From DQG towards DQG+T1+T2, one inequality at a time: bromoallene (H₂CCCHBr), (6e, 6o)

The model geometry is Cs, with these bond lengths in Å: C1–C2 1.31; C2–C3 1.31; C3–Br 1.89; C1–H1, C1–H2 1.09; C3–H3 1.09. Angles: C1–C2–C3 180°, Br–C3–C2 123°, H1–C1–C2 121°, H3–C3–C2 123°. Dihedrals: H1–C1–C3–Br −90°, H3–C3–C1–H1 90°. H is the Coulomb Hamiltonian of 6 electrons in the 6 natural orbitals of a ¹A′ CASSCF/cc-pVDZ solution, with 25 inner orbitals (19 a′, 6 a″) kept full. This finite model is defined by its integrals in double precision, and its lower bounds say nothing about the continuum.

Orbitals (Cs labels; main atomic weights):
1 (a′): σ(C1–C2); C1 2p 39%, C2 2p 27%, C2 2s 23%
2 (a′): π(C1–C2); C1 2p 51%, C2 2p 47%
3 (a″): π(C2–C3); C3 2p 52%, C2 2p 45%
4 (a″): π*(C2–C3); C2 2p 51%, C3 2p 44%
5 (a′): π*(C1–C2); C1 2p 49%, C2 2p 48%
6 (a′): σ*(C1–C2); C2 2s 35%, C1 2p 26%, C1 2s 23%

The determinant Φ with occupations |222000⟩ lies at −2687.6688 hartree. E is H's lowest singlet eigenvalue, in millihartree (mEh) from there, and −E will be called the correlation energy. Starting from the DQG lower bound, how much does each short violated inequality of type T1 or T2 buy?

Energy bounds are rounded outwards (lower ones down, upper ones up). The gaps and percentages that follow come from the printed numbers.

⟨H⟩ is linear in the one- and two-electron density matrices (the moments), so its minimum under conditions that every state obeys is a lower bound, here certified in interval arithmetic. The minimizing moments are called the optimum. With annihilators a, occupations n = a†a and their total N, ⟨B†B⟩ ≥ 0 for any linear combination B of monomials aa (D), a†a† (Q) or a†a (G). For aaa (T1) or a†aa (T2), the three-electron terms cancel in ⟨B†B + BB†⟩ ≥ 0. The moments are spin-invariant, and obey the sum rules ⟨X(N − 6)⟩ = ⟨XS_z⟩ = 0 for X = 1 or a†a.

Full CI (95 ¹A′ functions) gives a state Ψ with the leading weights |222000⟩ 0.920, |220200⟩ 0.035, |202020⟩ 0.027, |112011⟩ 0.0091, |022002⟩ 0.0027, |211110⟩ 0.0020 and occupations 1.982, 1.930, 1.924, 0.077, 0.069, 0.018. Ψ proves E ≤ −83.6520 and is numerically exact, so a lower bound's gap to that is its own slack. DQG gives E ≥ −89.34, a gap of 6.8% of the correlation energy, and DQG+T1+T2 gives E ≥ −83.7895 (0.16%, in 0.4 s). Each step below finds a few monomials that expose a violation in the last optimum, imposes the condition on all their combinations (a small block of its matrix), and minimizes again. Progress is given as a share of the way from DQG to DQG+T1+T2. Moments are uncertified, and those of the DQG optimum include the occupations 1.980, 1.924, 1.918, 0.082, 0.076, 0.020.

Step 1. The optimum violates T2 on orbitals 2 [π(C1–C2)], 3 [π(C2–C3)], 4 [π*(C2–C3)] and 5 [π*(C1–C2)]. Take B₁ = a†₄↓a₅↑a₃↑ and B₂ = a†₄↓a₄↑a₂↑ (braces are anticommutators).
rounded mean of | Ψ | DQG
{B₁†, B₁} = n₃↑(1−n₄↓)n₅↑ + (1−n₃↑)n₄↓(1−n₅↑) = n₄↓ − n₃↑n₄↓ + n₃↑n₅↑ − n₄↓n₅↑ | 0.0677 | 0.0669
{B₂†, B₂} = n₂↑n₄↑(1−n₄↓) + (1−n₂↑)(1−n₄↑)n₄↓ | 0.0016 | −0.0007
{B₁†, B₂} = [(1−n₄↓) + n₄↓]a†₃↑a†₅↑a₄↑a₂↑ = a†₃↑a†₅↑a₄↑a₂↑ | −0.0085 | −0.0131
The last column's −0.0007 for B₂ is already impossible, and the cross term makes it worse. For B = B₁ + 4B₂, ⟨B†B + BB†⟩ = 0.0669 − 16×0.0007 − 8×0.0131 = −0.0491, against 0.0253 in Ψ. Then E ≥ −88.93, up by 0.41, and 7.4% of the way.

Step 2. The optimum violates T2 on orbitals 2 [π(C1–C2)], 3 [π(C2–C3)], 4 [π*(C2–C3)] and 5 [π*(C1–C2)]. Take B₁ = a†₄↓a₅↑a₃↓ and B₂ = a†₄↓a₄↑a₂↓.
rounded mean of | Ψ | after step 1
{B₁†, B₁} = n₃↓(1−n₄↓)n₅↑ + (1−n₃↓)n₄↓(1−n₅↑) = n₄↓ − n₃↓n₄↓ + n₃↓n₅↑ − n₄↓n₅↑ | 0.0677 | 0.0636
{B₂†, B₂} = n₂↓n₄↑(1−n₄↓) + (1−n₂↓)(1−n₄↑)n₄↓ | 0.0018 | 0.0008
{B₁†, B₂} = [(1−n₄↓) + n₄↓]a†₃↓a†₅↑a₄↑a₂↓ = a†₃↓a†₅↑a₄↑a₂↓ | −0.0087 | −0.0136
In the last column the cross term's size exceeds the Cauchy–Schwarz limit √(0.0636×0.0008) = 0.0071. For B = B₁ + 4B₂, ⟨B†B + BB†⟩ = 0.0636 + 16×0.0008 − 8×0.0136 = −0.0324, against 0.0269 in Ψ. Then E ≥ −88.76, up by 0.17, and 10% of the way.

Step 3. The optimum violates T1 on orbitals 1 [σ(C1–C2)], 3 [π(C2–C3)], 4 [π*(C2–C3)] and 6 [σ*(C1–C2)]. Take B₁ = a₆↓a₆↑a₃↑ and B₂ = a₆↑a₄↓a₁↑.
rounded mean of | Ψ | after step 2
{B₁†, B₁} = n₃↑n₆↑n₆↓ + (1−n₃↑)(1−n₆↑)(1−n₆↓) = 1 − n₃↑ − n₆↑ − n₆↓ + n₃↑n₆↑ + n₃↑n₆↓ + n₆↑n₆↓ | 0.0403 | 0.0403
{B₂†, B₂} = n₁↑n₄↓n₆↑ + (1−n₁↑)(1−n₄↓)(1−n₆↑) | 0.0016 | −0.0007
{B₁†, B₂} = −[n₆↑ + (1−n₆↑)]a†₃↑a†₆↓a₄↓a₁↑ = −a†₃↑a†₆↓a₄↓a₁↑ | 0.0052 | 0.0085
The last column's −0.0007 for B₂ is already impossible, and the cross term makes it worse. For B = B₁ − 3B₂, ⟨B†B + BB†⟩ = 0.0403 − 9×0.0007 − 6×0.0085 = −0.0170, against 0.0235 in Ψ. Then E ≥ −88.65, up by 0.11, and 12% of the way.

Step 4. The optimum violates T1 on orbitals 1 [σ(C1–C2)], 3 [π(C2–C3)], 4 [π*(C2–C3)] and 6 [σ*(C1–C2)]. Take B₁ = a₄↑a₁↓a₁↑ and B₂ = a₆↑a₃↓a₁↑.
rounded mean of | Ψ | after step 3
{B₁†, B₁} = n₁↑n₁↓n₄↑ + (1−n₁↑)(1−n₁↓)(1−n₄↑) = 1 − n₁↑ − n₁↓ − n₄↑ + n₁↑n₁↓ + n₁↑n₄↑ + n₁↓n₄↑ | 0.0401 | 0.0383
{B₂†, B₂} = n₁↑n₃↓n₆↑ + (1−n₁↑)(1−n₃↓)(1−n₆↑) | 0.0018 | −0.0005
{B₁†, B₂} = [n₁↑ + (1−n₁↑)]a†₁↓a†₄↑a₆↑a₃↓ = a†₁↓a†₄↑a₆↑a₃↓ | −0.0052 | −0.0086
The last column's −0.0005 for B₂ is already impossible, and the cross term makes it worse. For B = B₁ + 3B₂, ⟨B†B + BB†⟩ = 0.0383 − 9×0.0005 − 6×0.0086 = −0.0178, against 0.0251 in Ψ. Then E ≥ −88.35, up by 0.30, and 18% of the way.

Step 5. The optimum violates T2 on orbitals 1 [σ(C1–C2)], 5 [π*(C1–C2)] and 6 [σ*(C1–C2)]. Take B₁ = a†₆↓a₅↑a₁↑ and B₂ = a†₅↓a₆↑a₁↑.
rounded mean of | Ψ | after step 4
{B₁†, B₁} = n₁↑n₅↑(1−n₆↓) + (1−n₁↑)(1−n₅↑)n₆↓ = n₆↓ + n₁↑n₅↑ − n₁↑n₆↓ − n₅↑n₆↓ | 0.0325 | 0.0341
{B₂†, B₂} = n₁↑(1−n₅↓)n₆↑ + (1−n₁↑)n₅↓(1−n₆↑) | 0.0009 | −0.0001
{B₁†, B₂} = −[n₁↑ + (1−n₁↑)]a†₅↑a†₅↓a₆↓a₆↑ = −a†₅↑a†₅↓a₆↓a₆↑ | −0.0038 | −0.0078
The last column's −0.0001 for B₂ is already impossible, and the cross term makes it worse. For B = B₁ + 3B₂, ⟨B†B + BB†⟩ = 0.0341 − 9×0.0001 − 6×0.0078 = −0.0136, against 0.0178 in Ψ. Then E ≥ −88.26, up by 0.09, and 19% of the way.

Step 6. The optimum violates T1 on orbitals 1 [σ(C1–C2)], 5 [π*(C1–C2)] and 6 [σ*(C1–C2)]. Take B₁ = a₆↑a₅↓a₁↑ and B₂ = a₆↑a₅↑a₁↓.
rounded mean of | Ψ | after step 5
{B₁†, B₁} = n₁↑n₅↓n₆↑ + (1−n₁↑)(1−n₅↓)(1−n₆↑) = 1 − n₁↑ − n₅↓ − n₆↑ + n₁↑n₅↓ + n₁↑n₆↑ + n₅↓n₆↑ | 0.0020 | 0.0012
{B₂†, B₂} = n₁↓n₅↑n₆↑ + (1−n₁↓)(1−n₅↑)(1−n₆↑) | 0.0023 | 0.0006
{B₁†, B₂} = [n₆↑ + (1−n₆↑)]a†₁↑a†₅↓a₅↑a₁↓ = a†₁↑a†₅↓a₅↑a₁↓ | 0.0016 | 0.0025
In the last column the cross term's size exceeds the Cauchy–Schwarz limit √(0.0012×0.0006) = 0.0008. For B = B₁ − B₂, ⟨B†B + BB†⟩ = 0.0012 + 0.0006 − 2×0.0025 = −0.0032, against 0.0011 in Ψ. Then E ≥ −88.12, up by 0.14, and 22% of the way.

Step 7. The optimum violates T1 on orbitals 2 [π(C1–C2)], 3 [π(C2–C3)], 4 [π*(C2–C3)] and 5 [π*(C1–C2)]. Take B₁ = a₄↓a₄↑a₂↑ and B₂ = a₅↓a₄↑a₃↑.
rounded mean of | Ψ | after step 6
{B₁†, B₁} = n₂↑n₄↑n₄↓ + (1−n₂↑)(1−n₄↑)(1−n₄↓) = 1 − n₂↑ − n₄↑ − n₄↓ + n₂↑n₄↑ + n₂↑n₄↓ + n₄↑n₄↓ | 0.0678 | 0.0662
{B₂†, B₂} = n₃↑n₄↑n₅↓ + (1−n₃↑)(1−n₄↑)(1−n₅↓) | 0.0015 | −0.0001
{B₁†, B₂} = [n₄↑ + (1−n₄↑)]a†₂↑a†₄↓a₅↓a₃↑ = a†₂↑a†₄↓a₅↓a₃↑ | −0.0087 | −0.0102
The last column's −0.0001 for B₂ is already impossible, and the cross term makes it worse. For B = B₁ + 4B₂, ⟨B†B + BB†⟩ = 0.0662 − 16×0.0001 − 8×0.0102 = −0.0170, against 0.0222 in Ψ. Then E ≥ −88.04, up by 0.08, and 23% of the way.

Step 8. The optimum violates T2 on orbitals 1 [σ(C1–C2)], 3 [π(C2–C3)], 4 [π*(C2–C3)] and 6 [σ*(C1–C2)]. Take B₁ = a†₁↓a₃↓a₃↑ and B₂ = a†₆↑a₄↑a₃↑.
rounded mean of | Ψ | after step 7
{B₁†, B₁} = (1−n₁↓)n₃↑n₃↓ + n₁↓(1−n₃↑)(1−n₃↓) = n₁↓ − n₁↓n₃↑ − n₁↓n₃↓ + n₃↑n₃↓ | 0.0441 | 0.0437
{B₂†, B₂} = n₃↑n₄↑(1−n₆↑) + (1−n₃↑)(1−n₄↑)n₆↑ | 0.0015 | 0.0006
{B₁†, B₂} = [n₃↑ + (1−n₃↑)]a†₃↓a†₆↑a₄↑a₁↓ = a†₃↓a†₆↑a₄↑a₁↓ | −0.0052 | −0.0092
In the last column the cross term's size exceeds the Cauchy–Schwarz limit √(0.0437×0.0006) = 0.0051. For B = B₁ + 4B₂, ⟨B†B + BB†⟩ = 0.0437 + 16×0.0006 − 8×0.0092 = −0.0203, against 0.0265 in Ψ. Then E ≥ −87.89, up by 0.15, and 26% of the way.

Some later steps, taken in the same way:
step | type | the block's lowest eigenvalue | E ≥ | of the way | gap over −E
10 | T1 | −0.0011 | −87.56 | 32% | 4.7%
15 | T1 | −0.00071 | −87.02 | 42% | 4.0%
20 | T1 | −0.0015 | −86.11 | 58% | 2.9%
30 | T1 | −0.00075 | −85.74 | 65% | 2.5%
40 | T1 | −0.00020 | −85.58 | 68% | 2.3%

At step 10, withdrawing the block of step 1, 2, 3, 4, 5, 6, 7 or 8 would cost under 0.01, 0.02, 0.38, 0.07, 0.30, 0.33, 0.12 or 0.08 mEh. After step 40, the whole matrices still have an eigenvalue of −0.0018 in T1 and −0.0026 in T2.